Density-matrix conditions for a C₁₂H₁₀ non-Kekulé diradical with two pentagons in the Hubbard model

The molecule is C₁₂H₁₀, with the SMILES [CH2]C(=C)C1=CC2=CC([CH2])=CC2=C1. Its 12 carbons, numbered in that order, have one π orbital each, and the 13 bonds are 1–2–3, 4–5–6–7–8–9, 10–11–12, 2–4, 4–12, 6–11 and 8–10. The Hamiltonian is H = −t Σ hᵢⱼ + U Σ nᵢ↑nᵢ↓, where hᵢⱼ = Σσ (c†ᵢσ cⱼσ + h.c.) hops along a bond. Here t = 1 and U = 1.5, so energies are in units of t.

We bound E₀, the lowest energy of this finite lattice model with 12 π electrons and any spin, by minimizing ⟨H⟩ under conditions that every two-electron density matrix obeys. The dual solutions are verified in interval arithmetic.

Bounds are rounded outwards (lower ones down, upper ones up, after a tiny safety margin that can shift even round values). Gaps, gains and their percentages come from the printed numbers.

The Hückel levels are −2.437, −1.907, −1.353, −1, −0.626, 0 (twice), 0.228, 1.145, 1.841, 2 and 2.109, so 12 free electrons leave an open shell, with two in the two orbitals at 0. The best determinant found, which breaks spin symmetry with |n↑ − n↓| up to 0.64, gives E₀ ≤ −10.4909 and a Lanczos vector of spin 0 over 853,776 determinants gives E₀ ≤ −10.8925, a correlation energy of 0.4016.

Averaged over spin rotations and the four permutations of the atoms that preserve H, the one- and two-electron density matrices have 2169 distinct entries, which fix ⟨H⟩ and are tied by ⟨Σnᵢ⟩ = 12 and ⟨c†c(Σnᵢ − 12)⟩ = 0. Condition D asks for ⟨A†A⟩ ≥ 0 for every combination A of products cc, which gives blocks of 78 singlet and 66 triplet pairs. Alone, it lets all 66 electron pairs take the ground state of two electrons with the one-body terms divided by 11. That energy is at least −0.4116 for a singlet and −0.3950 for a triplet, so E₀ ≥ 66×(−0.4116) = −27.1656. This puts 10.53 electrons in one orbital.

Q does the same for c†c†, and G for c†c less a constant, with 144 charge and 144 spin operators. T1 and T2 ask for ⟨A†A + AA†⟩ ≥ 0 with A made of ccc or of c†cc, in which three-electron terms cancel. Here their terms lie on at most two atoms or on one of the 19 connected triples. Symmetry splits the blocks further.

conditions | largest block | seconds | E₀ ≥ | gap/correlation energy
DQ | 43 | 5.1 | −12.164 | 317%
DG | 74 | 14 | −11.120 | 57%
DQG | 74 | 17 | −11.0724 | 45%
DQG + T1 | 85 | 20 | −11.0396 | 37%
DQG + T2 terms within a bond | 74 | 17 | −11.0724 | 45%
DQG + T2 terms on any two atoms | 206 | 24 | −11.0459 | 38%
DQG + T1 + T2 | 263 | 44 | −11.0019 | 27%

The optima found violate the missing conditions by these lowest eigenvalues, for A with a unit vector of coefficients over distinct products of spin orbitals.

optimum | Q (singlet, triplet) | G (charge, spin) | T1 (spin ½, 3/2) | T2 (spin ½, 3/2)
D | −4.7, −4.7 | −14, −53 | −3.8, −2.8 | −24, −22
DQ | imposed | −0.40, −0.28 | −0.055, −0.026 | −0.36, −0.26
DG | −0.052, −0.0095 | imposed | −0.032, −0.012 | −0.049, −0.013
DQG | imposed | imposed | −0.0066, −0.0093 | −0.011, −0.011
DQG + T1 | imposed | imposed | imposed | −0.0061, −0.0058

A most violated T2 operator at the DQG optimum has 27.3%, 72.5% and 0.2% of its weight on one, two and three atoms. Of the 0.0705 that T1 and T2 gain together, T1 alone brings 47% and T2 within bonds 0%. Taking one block out of DQG lowers its unrounded bound by 0.213 for G's spin block, 0.052 for G's charge block, 0.050 for D's singlets, 0.035 for Q's singlets, 0.002 for Q's triplets and 0.001 for D's triplets. Some of the uncertified optimal moments compare with the symmetry-averaged trial state's as follows.

moment | DQ | DQG | all five | trial state
⟨n₁⟩ | 1.001 | 0.999 | 0.999 | 1.001
⟨n₂⟩ | 0.998 | 0.996 | 0.996 | 0.997
⟨n₄⟩ | 1.019 | 1.024 | 1.023 | 1.024
⟨n₅⟩ | 1.032 | 1.036 | 1.031 | 1.042
⟨n₆⟩ | 1.025 | 1.035 | 1.036 | 1.032
⟨n₁↑n₁↓⟩ | 0.064 | 0.111 | 0.116 | 0.122
⟨n₂↑n₂↓⟩ | 0.106 | 0.190 | 0.197 | 0.201
⟨n₄↑n₄↓⟩ | 0.112 | 0.196 | 0.205 | 0.216
⟨n₅↑n₅↓⟩ | 0.106 | 0.176 | 0.182 | 0.200
⟨n₆↑n₆↓⟩ | 0.116 | 0.203 | 0.213 | 0.221
⟨h₁₂⟩ | 1.247 | 1.229 | 1.226 | 1.241
⟨h₂₄⟩ | 0.668 | 0.763 | 0.779 | 0.748
⟨h₄₅⟩ | 1.138 | 1.129 | 1.133 | 1.150
⟨h₅₆⟩ | 1.015 | 1.045 | 1.054 | 1.045
⟨h₆₇⟩ | 1.291 | 1.254 | 1.258 | 1.304
⟨S₁·S₂⟩ | −0.564 | −0.252 | −0.237 | −0.236
⟨S₂·S₄⟩ | −0.145 | −0.092 | −0.087 | −0.074
⟨S₄·S₅⟩ | −0.433 | −0.194 | −0.193 | −0.186
⟨S₅·S₆⟩ | −0.348 | −0.167 | −0.166 | −0.150
natural occupation 5 | 1.927 | 1.884 | 1.877 | 1.900
natural occupation 6 | 1.000 | 0.992 | 0.996 | 1.000
natural occupation 7 | 0.979 | 0.965 | 0.941 | 0.999
natural occupation 8 | 0.094 | 0.166 | 0.199 | 0.105

As U varies, the first three rungs give these lower bounds.

U | best determinant | trial spin | E₀ ≤ | DQ | DG | DQG | last gap/correlation energy
−4 | −29.708 | 0 | −30.956 | −264.001 | −31.701 | −31.570 | 49%
1 | −11.842 | 0 | −12.029 | −12.775 | −12.143 | −12.118 | 48%
2 | −9.228 | 0 | −9.869 | −11.656 | −10.226 | −10.157 | 45%
4 | −5.640 | 0 | −6.819 | −10.181 | −7.601 | −7.486 | 57%
8 | −2.956 | 0 | −3.914 | −8.397 | −4.863 | −4.755 | 88%
16 | −1.494 | 0 | −2.038 | −6.434 | −2.756 | −2.696 | 121%